Bounds from concavity in the t–J model on the ladder with decorated rungs at n = 5/6

Spin-½ electrons move on an infinite one-dimensional lattice with sites A, B and C in each cell, and the operators c are projected so that no site is doubly occupied. Each cell's bonds, with the far end's cell offset in brackets, are of two types:
  α (legs): A–A(1), C–C(1)
  β (rungs): A–B, B–C
Coordination numbers are 3 for A and C, and 2 for B.

  H = Σ_bonds [−t T_ij + J(S_i·S_j − (1/4) n_i n_j)],

with T_ij = Σ_σ (c†_iσ c_jσ + h.c.), n_i = n_i↑ + n_i↓ and S_i the spin at i. Here t = 1 and J = 0.5. There are n = 5/6 electrons per site, or 5/2 per cell, and e is the ground-state energy per site. What do energy bounds at other values of J prove about w = ⟨∂H/∂J⟩ per site, in any ground state at J = 0.5?

Bounds on e and w are rounded outwards (lower ones down, upper ones up). Gaps come from the printed numbers.

Here w = (2/3)⟨S_i·S_j on α bonds⟩ − (1/6)⟨n_i n_j on α bonds⟩ + (2/3)⟨S_i·S_j on β bonds⟩ − (1/6)⟨n_i n_j on β bonds⟩, averaged over equivalent terms. The ground state at J = 0.5 is a trial state at any other J, so e(J) ≤ e(0.5) + (J − 0.5)w. A lower bound at a larger J therefore limits w from below, and one at a smaller J from above.

Lower bounds come from Anderson's argument. In a symmetry-averaged state equivalent terms have equal means, so one cell of H − μ Σ n_i has the same mean as any cluster operator h with the same total coefficient for each type of term. That mean is at least the lowest level of h over all particle numbers. The equivalent sites are A ~ C. The coefficients are optimized on the sites A0 A1 B1 C1 A2, and then on A0 C0 A1 B1 C1 A2 B2 C2 A3 C3, there with T_ij and S_i·S_j allowed on further pairs, in 4 s a point. Sites are named by position, so B1 is site B of cell 1. Upper bounds are from matrix-product states of bond dimension up to 56. The gap between the two is given relative to the energy that the upper bound gains over uncorrelated sites, filled at random.

At J = 0.5, with sites numbered from 1 as listed, the coefficients on five sites, at μ = 1.64, round to
  h = −2(T_12 + T_25)/2 − 1.28 T_23 − 0.72 T_34 + (S_1·S_2 + S_2·S_5)/2 + 0.84 S_2·S_3 + 0.16 S_3·S_4 − 0.25(n_1 n_2 + n_2 n_5)/2 − 0.61 n_2 n_3 + 0.36 n_3 n_4 − 1.15(n_1 + n_5)/2 − 1.31 n_2 − 0.82 n_4 − 1.64 n_3.
With 0, 1, 2, … electrons the lowest levels are about 0.00, −3.24, −5.38, −6.02, −6.277, −6.276. The proved minimum gives e ≥ [−6.2769 + 1.64 × 2.5]/3 ≥ −0.726.

At J = 1, the coefficients on five sites, at μ = 0.7, round to
  h = −2(T_12 + T_25)/2 − 1.46 T_23 − 0.54 T_34 + 2(S_1·S_2 + S_2·S_5)/2 + 1.62 S_2·S_3 + 0.38 S_3·S_4 − 0.5(n_1 n_2 + n_2 n_5)/2 − 0.51 n_2 n_3 + 0.01 n_3 n_4 − 0.6(n_1 + n_5)/2 − 0.53 n_2 − 0.27 n_4 − 0.7 n_3.
The levels are about 0.00, −2.60, −4.21, −4.63, −4.806, −4.808. The proved minimum gives e ≥ [−4.8077 + 0.7 × 2.5]/3 ≥ −1.020. A separate certificate, not shown, has less rounded coefficients, and its own minimum over all particle numbers gives −1.019.

The table's other lower bounds, including all those on 10 sites, come from separate certificates that are not shown. Unless stated otherwise, what follows uses the better lower bound in each row.
J | lower bound, 5 sites | lower bound, 10 sites | upper bound | uncorrelated sites | gap
0 | −0.456 | −0.423 | – | – | –
0.125 | −0.520 | −0.481 | – | – | –
0.25 | −0.586 | −0.544 | −0.513 | −0.058 | 6.8%
0.375 | −0.655 | −0.609 | – | – | –
0.5 | −0.726 | −0.675 | −0.642 | −0.116 | 6.3%
0.75 | −0.871 | −0.810 | – | – | –
1 | −1.019 | −0.948 | −0.911 | −0.231 | 5.4%
1.5 | −1.322 | −1.235 | – | – | –
2 | −1.632 | −1.546 | – | – | –

The chords from J = 0.5 are:
  to 0: w ≤ (−0.642 + 0.423)/0.5 ≤ −0.438
  to 0.125: w ≤ (−0.642 + 0.481)/0.375 ≤ −0.429
  to 0.25: w ≤ (−0.642 + 0.544)/0.25 ≤ −0.392
  to 0.375: w ≤ (−0.642 + 0.609)/0.125 ≤ −0.264
  to 0.75: w ≥ (−0.810 + 0.642)/0.25 ≥ −0.672
  to 1: w ≥ (−0.948 + 0.642)/0.5 ≥ −0.612
  to 1.5: w ≥ (−1.235 + 0.642) ≥ −0.593
  to 2: w ≥ (−1.546 + 0.642)/1.5 ≥ −0.603
So −0.593 ≤ w ≤ −0.438, from J = 1.5 and 0. The trial state has −0.526 (uncertified). With five sites the range is −0.660 to −0.372. The short chord to 0.75 is not the best, and over so small a step the gap 0.033 amounts to 0.13 in w.

At J = 0.25 the best chords go to 1.5 and 0: w ≥ (−1.235 + 0.513)/1.25 ≥ −0.578 and w ≤ (−0.513 + 0.423)/0.25 ≤ −0.360, against −0.505 in the trial state.
At J = 1 the best chords go to 2 and 0.125: w ≥ (−1.546 + 0.911) ≥ −0.635 and w ≤ (−0.911 + 0.481)/0.875 ≤ −0.491, against −0.548 in the trial state.
These two ranges overlap, so they do not prove that w changes at all. Concavity also fills in the table: e(0.625) is at least the average of −0.675 and −0.810, so at least −0.743, and at most −0.642 + 0.125 × (−0.438) ≤ −0.696.